SU(4) electrons at fillings 1/3, 2/3 and 7/3 of the lowest Landau level, with bare Coulomb repulsion

Electrons with four degenerate flavours on the infinite plane are confined to the lowest Landau level, with ν particles per flux quantum. Lengths are in magnetic lengths ℓ, and energies in e²/ℓ. The pair potential is v(r) = 1/r, with transform v̂(k) = 2π/k. We bound ε, the least interaction energy per particle less the uniform mean field, over all flavour states, in this projected model.

Bounds are rounded outwards: lower ones and their terms down, and upper ones (the trial states' energies) up. Gaps and percentages come from the printed numbers.

The guiding centres Rⱼ have a structure factor s = ⟨|Σⱼ exp(ik·Rⱼ)|²⟩/N ≥ 0, averaged over angles and without the mean density's peak. Write x = k² and [f] = ∫s f exp(−x/2) dx. A particle has on average aₘ = 2ν − 2(−1)ᵐ + [Lₘ] ≥ 0 partners of relative angular momentum m, with Laguerre's Lₘ(x). Swapping a pair's flavours gives −(−1)ᵐ, so the SU(4) generators' structure factor, also nonnegative, has moments [Lₘ]′ = 15/2 − (5/4)aₘ for even m and −15/2 + (3/4)aₘ for odd m. Pairs of holes can't be negative in number either, so aₘ ≥ 20 − 40/ν for odd m and 12 − 24/ν for even m. With U = 1/(2√x), ε = ε₀ + [U]/2, where ε₀ = −½∫U exp(−x/2) dx = −0.62666, rounded down. Since s ≥ 0, any W ≤ U has [W] ≤ [U], and any Y ≥ 0 has [Y] ≥ 0. A certificate is a W whose moment the constraints bound from below. Interval arithmetic proves each inequality for all x > 0.

ν = 1/3.
W = 0.38L₀ + 0.05L₁ = 0.43 − 0.05x ≤ U

x | 0.5 | 1 | 2 | 3 | 4 | 7 | 10 | 15
U | 0.7071 | 0.5000 | 0.3536 | 0.2887 | 0.2500 | 0.1890 | 0.1581 | 0.1291
W | 0.4050 | 0.3800 | 0.3300 | 0.2800 | 0.2300 | 0.0800 | −0.0700 | −0.3200

So [W] = 0.66 − 0.86ν + 0.38a₀ + 0.05a₁, and ε ≥ −0.62666 + 0.18666 = −0.44000.

ν = 2/3.
W = 0.289L₀ + 0.017L₁ = 0.306 − 0.017x ≤ U

x | 0.5 | 1 | 2 | 4 | 6 | 10 | 15
U | 0.7071 | 0.5000 | 0.3536 | 0.2500 | 0.2041 | 0.1581 | 0.1291
W | 0.2975 | 0.2890 | 0.2720 | 0.2380 | 0.2040 | 0.1360 | 0.0510

So [W] = 0.544 − 0.612ν + 0.289a₀ + 0.017a₁, and ε ≥ −0.6267 + 0.0680 = −0.5587.

ν = 7/3. No short certificate was found that gains much.

Upper bounds come from Hartree–Fock states with full flavours and one partly filled. Uniform occupation f of a flavour gives its particles fε₀.

State | ν = 1/3 | ν = 2/3 | ν = 7/3
uniform occupation | −0.2088 | −0.417 | −0.5669
stripes | −0.3609 (period 4.3) | −0.493 (period 4.3) | −0.5886 (period 4.3)
triangular Wigner crystal | −0.3884 | −0.507 (of holes) | −0.5926
triangular crystal of 2-particle bubbles | −0.3523 | −0.489 (of holes) | −0.5874

Optimized lower bounds follow, first from the pair constraints up to a given m, and last with one group of them left out.

Constraints | ν = 1/3 | ν = 2/3 | ν = 7/3 | Time
s ≥ 0 alone | −0.6267 | −0.627 | −0.6267 | –
m ≤ 1 | −0.4343 | −0.559 | −0.6267 | 0.04 s
m ≤ 3 | −0.4242 | −0.559 | −0.6267 | 0.05 s
m ≤ 5 | −0.4242 | −0.559 | −0.6267 | 0.06 s
m ≤ 7 | −0.4242 | −0.558 | −0.6267 | 0.06 s
m ≤ 11 | −0.4239 | −0.558 | −0.6267 | 0.1 s
m ≤ 15 | −0.4238 | −0.558 | −0.6267 | 0.1 s
m ≤ 19 | −0.4238 | −0.558 | −0.6267 | 0.2 s
m ≤ 19 without aₘ ≥ 0 | −0.6267 | −0.627 | −0.6267 | –
m ≤ 19 without the flavour channel | −0.4238 | −0.558 | −0.6267 | –
m ≤ 19 without hole pairs | – | – | −0.6267 | –

With gaps relative to the best trial energy:
At ν = 1/3, −0.4238 ≤ ε ≤ −0.3884 (9.1%); at maximal polarization, the pair constraints of the one partly filled flavour give ε ≥ −0.4228.
At ν = 2/3, −0.558 ≤ ε ≤ −0.507 (10%); at maximal polarization, the pair constraints of the one partly filled flavour give ε ≥ −0.525.
At ν = 7/3, −0.6267 ≤ ε ≤ −0.5926 (5.8%); at maximal polarization, the pair constraints of the one partly filled flavour give ε ≥ −0.5976.

The first amplitudes at the relaxations' optima are uncertified, and 0 means under 0.0005. They're left out for ν = 7/3.

m | 0 | 1 | 2 | 3 | 4 | 5 | 6 | 7
pseudopotential Vₘ | 0.886 | 0.443 | 0.332 | 0.277 | 0.242 | 0.218 | 0.200 | 0.186
ν = 1/3: aₘ with pair constraints | 0 | 0 | 0 | 0 | 0.49 | 5.36 | 0.12 | 0
in the best trial state | 0 | 0.28 | 0 | 1.40 | 0 | 2.08 | 0 | 1.52
ν = 2/3: aₘ with pair constraints | 0 | 0 | 4.56 | 1.26 | 0 | 0 | 0 | 1.56
in the best trial state | 0 | 2.14 | 0 | 2.70 | 0 | 3.04 | 0 | 2.76